Stability against breakup of charges (+2, −1, +2, −1, −1) of masses (3, 3, 2, 1, 1) in a plane

Five point charges move in a continuous plane, with H = Σ pᵢ²/2mᵢ + Σᵢ<ⱼ qᵢqⱼ/rᵢⱼ and ħ = 1. Particles 1 to 5 have charges +2, −1, +2, −1, −1 and masses 3, 3, 2, 1, 1. E is the bottom of the spectrum, at zero total momentum, with identical particles symmetric in space. Labels such as 12 name groups of particles. Is there a bound state, and by how much?

All bounds are rounded outwards (lower ones down, upper ones up), with T and the required −V rounded up. Percentages come from the printed numbers and, except the first trial function's, are rounded down.

By the HVZ theorem the continuum starts at the lowest breakup into two fragments. A trial energy proves binding only against lower bounds on those. A fragment with no attraction counts as 0, and a pair with attraction −g/r and ν = 1/mᵢ + 1/mⱼ has −2g²/ν. Triples are bounded below by a verified local energy (Barta) or by their pairs, and quadruples by a splitting into triples. Upper bounds come from Gaussians or from their own breakups. Rounded outwards:
12: g = 2, ν = 2/3, energy −12
14, 15: g = 2, ν = 4/3, energy −6
23: g = 2, ν = 5/6, energy −9.6
34, 35: g = 2, ν = 1.5, energy [−5.3334, −5.3333]
123: [−12.0240, −12.0000], not shown to be below its pair 12
124, 125: [−14.2012, −14.1375], at least 17% below its pair 12
134, 135: [−6.0120, −6.0000], not shown to be below its pair 14
145: [−8.9317, −8.9021], at least 48% below its pair 14
234, 235: [−11.7039, −11.6484], at least 21% below its pair 23
345: [−7.9730, −7.9380], at least 48% below its pair 34
1234, 1235: [−18.5448, −17.3333]
1245: [−14.9110, −14.4468]
1345: [−12.7101, −11.3333]
2345: [−12.4684, −11.9570]

The breakups, up to symmetry, are:
fragments | their charges | energy
345 + 12 | 0, +1 | [−19.9730, −19.9380]
124 + 35 | 0, +1 | [−19.5346, −19.4708]
145 + 23 | 0, +1 | [−18.5317, −18.5021]
234 + 15 | 0, +1 | [−17.7039, −17.6484]
1234 + 5 | +2, −1 | [−18.5448, −17.3333]
1245 + 3 | −1, +2 | [−14.9110, −14.4468]
123 + 45 | +3, −2 | [−12.0240, −12.0000]
2345 + 1 | −1, +2 | [−12.4684, −11.9570]
1345 + 2 | +2, −1 | [−12.7101, −11.3333]
134 + 25 | +3, −2 | [−6.0120, −6.0000]
245 + 13 | −3, +4 | 0
The lowest is 345 + 12.

A first trial function is exp(−Σ aᵢⱼrᵢⱼ²), with a₁₂ = 14, a₁₄ = a₁₅ = 0.024, a₂₃ = 0.061, a₃₄ = a₃₅ = 1.9 and the rest zero. Its kinetic energy is Σaν ≈ (14 × 2/3 + 2 × 0.024 × 4/3 + 0.061 × 5/6 + 2 × 1.9 × 1.5) ≈ 15.15. Each ⟨1/r⟩ is √(2π/Ω), where Ω is the pair's resistance in a network of conductances aᵢⱼ: Ω₁₂ = 0.07129, Ω₁₃ = 9.248, Ω₁₄ = Ω₁₅ = 9.538, Ω₂₃ = 9.239, Ω₂₄ = Ω₂₅ = 9.530, Ω₃₄ = Ω₃₅ = 0.5212, Ω₄₅ = 1.040. The potential energy is −2 × 9.388 + 4 × 0.8243 − 4 × 0.8116 − 2 × 0.8247 + 2 × 0.8120 − 4 × 3.472 + 2.458 ≈ −30.18. The total, about −15.03, is 25% short of −19.9730.

Sums of such Gaussians, symmetrized and with every aᵢⱼ locally optimized as a random search adds terms, under a growing cap on their widths, give in ball arithmetic the upper bounds U. Margins are relative, and rounded down.
Gaussians | U | margin below −19.9730 | below −19.9380 (no proof) | seconds
1 | −15.96 | −20.1% | −20.0% | 0.1
4 | −19.30 | −3.37% | −3.20% | 0.5
12 | −20.69 | 3.58% | 3.77% | 1.1
35 | −21.3394 | 6.84% | 7.02% | 3.1
100 | −21.5049 | 7.66% | 7.85% | 6.5
300 | −21.5359 | 7.82% | 8.01% | 30

U first passes −19.9730 with 12 Gaussians. The system is bound, by at least 1.56. A separate splitting of H into triples gives E ≥ −28.060, so the binding energy is at most 8.13.

In the last trial state (⟨1/r⟩ is rounded so as to raise the energy, and ⟨r⟩ is uncertified):
pairs | qᵢqⱼ | ⟨1/r⟩ | ⟨r⟩ | ⟨r⟩ of the pair alone
12 | −2 | 9.5654 | 0.237 | 0.167
13 | +4 | 2.6516 | 0.527 | –
14, 15 | −2 | 4.1861 | 0.475 | 0.333
23 | −2 | 4.8270 | 0.450 | 0.208
24, 25 | +1 | 3.3731 | 0.500 | –
34, 35 | −2 | 4.4279 | 0.444 | 0.375
45 | +1 | 2.8171 | 0.576 | –
Its potential energy is thus V ≤ −43.071, and its kinetic energy is found to be T ≤ 15.515/m₁ + 15.231/m₂ + 7.2041/m₃ + 3.8429/m₄ + 3.8429/m₅. For other masses the same state, best dilated, gives E ≤ −V²/(4T). That proves binding if it's below each breakup whose fragments don't have opposite charges, since a 1/r tail binds any that do. For a fragment of three or more, lighter particles keep the lower bound, and ones f times as heavy at worst multiply it by f. For example:
change | T | E ≤ | those breakups ≥ | verdict
m₁ × 0.8 | 22.830 | −20.314 | −19.535 (124 + 35) | bound
m₁ × 1.25 | 20.503 | −22.619 | −23.085 (124 + 35) | undecided
m₂ × 0.8 | 22.806 | −20.335 | −19.535 (124 + 35) | bound
m₂ × 1.25 | 20.522 | −22.599 | −23.085 (124 + 35) | undecided
m₃ × 0.8 | 22.438 | −20.669 | −19.973 (12 + 345) | bound
m₃ × 1.25 | 20.817 | −22.278 | −21.967 (12 + 345) | bound
m₄ × 0.8 | 22.498 | −20.614 | −19.973 (12 + 345) | bound
m₄ × 1.25 | 20.768 | −22.331 | −23.085 (124 + 35) | undecided
m₄ and m₅ × 0.8 | 23.458 | −19.770 | −19.973 (12 + 345) | undecided
m₄ and m₅ × 1.25 | 20.000 | −23.188 | −23.906 (124 + 35) | undecided
At the original masses it's enough that −V ≥ 41.481 > √(4 × 21.537 × 19.9730). The repulsions add up to at most 20.17 and can only raise thresholds, so they could all be 7.8% stronger.